Quantum bond vibrations in a C₁₆H₁₂²⁺ skeleton with one five-membered ring and two six-membered rings

In a Su–Schrieffer–Heeger model without Coulomb terms, 14 π electrons in all, each of spin ½, move on 16 carbon atoms, bonded along 1–2–3–4–5–6–7–8–9–10–11–12–13–5, 6–16–15–14–8, 7–11. The one-electron matrix h has −t on each of the 18 bonds, and each t is the coordinate of its own untruncated oscillator, with the potential (t − 1)²/κ and the quantum ω. In units of an unstrained bond's hopping, κ = 1 and ω = 0.1. Enclose the ground energy E, counted from the free oscillators' zero-point energy.

Bounds are rounded outwards (lower ones down, upper ones up), and both terms of a bond's energy are rounded so as to lower it. The tables' gaps come from the printed numbers.

At t = 1, det(x + h) = (x − 1)²(x + 1)(x¹³ + x¹² − 16x¹¹ − 16x¹⁰ + 95x⁹ + 93x⁸ − 262x⁷ − 244x⁶ + 337x⁵ + 281x⁴ − 175x³ − 107x² + 31x + 9). The occupied Hückel levels are −2.503, −1.932, −1.684, −1.536, −1.000, −1.000, −0.689, which before rounding give −20.689. A Lewis structure that doubles 1–2, 3–4, 5–13, 6–16, 7–8, 9–10, 11–12, at t = 2, gives E ≤ −7·3 = −21.

At any geometry the electrons' energy is at least −tr|X| − 2μ, with X = h − μ, and tr|X| ≤ tr(A + XA⁻¹X)/2 for every matrix A > 0. That is quadratic in the t's, so H lies above a set of softened harmonic oscillators. For μ = 0 and a diagonal A, each atom adds −A/2. A bond gains −ct², with c the mean of 1/A on its two atoms, and its ground energy is −c/(1 − κc) + (ω/2)(√(1 − κc) − 1).
A = 2.5, as in McClelland's bound, gives E ≥ −16·1.25 − 18(0.6667 + 0.0113) = −32.204. Better, take A = 1.9 on the one atom with one bond, 2.4 on the ten atoms with two bonds and 2.8 on the five atoms with three bonds:
one bond of type 1–2: c = 215/456, 1 − κc = 241/456, energy −0.8922 − 0.0137
six bonds of type 2–2: c = 5/12, 1 − κc = 7/12, energy −0.7143 − 0.0119
seven bonds of type 2–3: c = 65/168, 1 − κc = 103/168, energy −0.6311 − 0.0109
four bonds of type 3–3: c = 5/14, 1 − κc = 9/14, energy −0.5556 − 0.01
So E ≥ −(1·1.9 + 10·2.4 + 5·2.8)/2 − 1·0.9059 − 6·0.7262 − 7·0.642 − 4·0.5656 = −31.9695.

From above, relaxing the bonds to t = 1 + κp, with p the bond order, moves the levels to −3.85, −3.00, −2.73, −2.46, −1.66, −1.59, −1.29, at an elastic cost of 6.278. From the unrounded levels, that determinant gives E ≤ −26.886, and mixing in states with one phonon and one electron–hole pair gives E ≤ −26.976 (40 ms). The unrounded levels' HOMO–LUMO gap goes from 0.232 to 0.674. The tables give upper minus lower bound relative to the upper bound's gain over Hückel, here 6.287. The choice A = |X|, with μ at the Fermi level, makes the inequality exact at one geometry. At the relaxed one its diagonal is 1.65, 2.31, 2.05, 2.08, 2.45, 2.45, 2.36, 2.42, 2.02, 2.12, 2.31, 2.22, 2.09, 2.17, 2.21, 2.16. The first two rows are worked above, and the last bound is a separate certificate with a full matrix A.
A | E ≥ | gap
a number | −32.204 | 83%
by number of bonds | −31.9695 | 79%
|X| with every t ≈ 1.57 | no bound: the oscillators are unstable | undefined
|X| at the relaxed geometry | no bound: the oscillators are unstable | undefined
optimized (0.1 s) | −27.445 | 7.5%

The optimized A leaves frequencies of 0.09 to 0.76 times ω. Against the determinant it loses 0.559, 23% of that in the potential's minimum and 77% in zero-point energy, while the phonon admixture gains 0.090. Uncertified:
bonds | Hückel p | relaxed t | mean t in the lower bound
1–2 | 0.68 | 1.72 | 1.78
2–3 | 0.64 | 1.63 | 1.53
3–4 | 0.51 | 1.46 | 1.60
4–5 | 0.62 | 1.70 | 1.58
5–6 | 0.42 | 1.37 | 1.41
5–13 | 0.50 | 1.44 | 1.50
6–7 | 0.61 | 1.63 | 1.60
6–16 | 0.55 | 1.54 | 1.54
7–8 | 0.54 | 1.54 | 1.46
7–11 | 0.38 | 1.37 | 1.40
8–9 | 0.42 | 1.30 | 1.43
8–14 | 0.64 | 1.71 | 1.61
9–10 | 0.71 | 1.82 | 1.66
10–11 | 0.54 | 1.46 | 1.48
11–12 | 0.57 | 1.57 | 1.55
12–13 | 0.70 | 1.74 | 1.70
14–15 | 0.61 | 1.57 | 1.62
15–16 | 0.71 | 1.74 | 1.67

one change | range of relaxed t | E ≥, relaxed A | E ≥, optimized A | E ≤ | gap
ω = 0.03 | as above | unstable | −27.135 | −26.914 | 3.6%
ω = 0.3 | as above | unstable | −28.233 | −27.122 | 17%
ω = 0.5 | as above | unstable | −28.920 | −27.241 | 26%
ω = 1 | as above | unstable | −30.416 | −27.474 | 43%
κ = 0.1 | 1.04 to 1.07 | −21.380 | −21.376 | −21.315 | 9.7%
κ = 0.2 | 1.08 to 1.15 | −22.066 | −22.055 | −21.942 | 9.0%
κ = 0.3 | 1.11 to 1.22 | −22.751 | −22.731 | −22.569 | 8.6%
κ = 1.2 | 1.33 to 2.00 | unstable | −28.810 | −28.244 | 7.5%
κ = 1.5 | 1.37 to 2.29 | unstable | −30.881 | −30.154 | 7.7%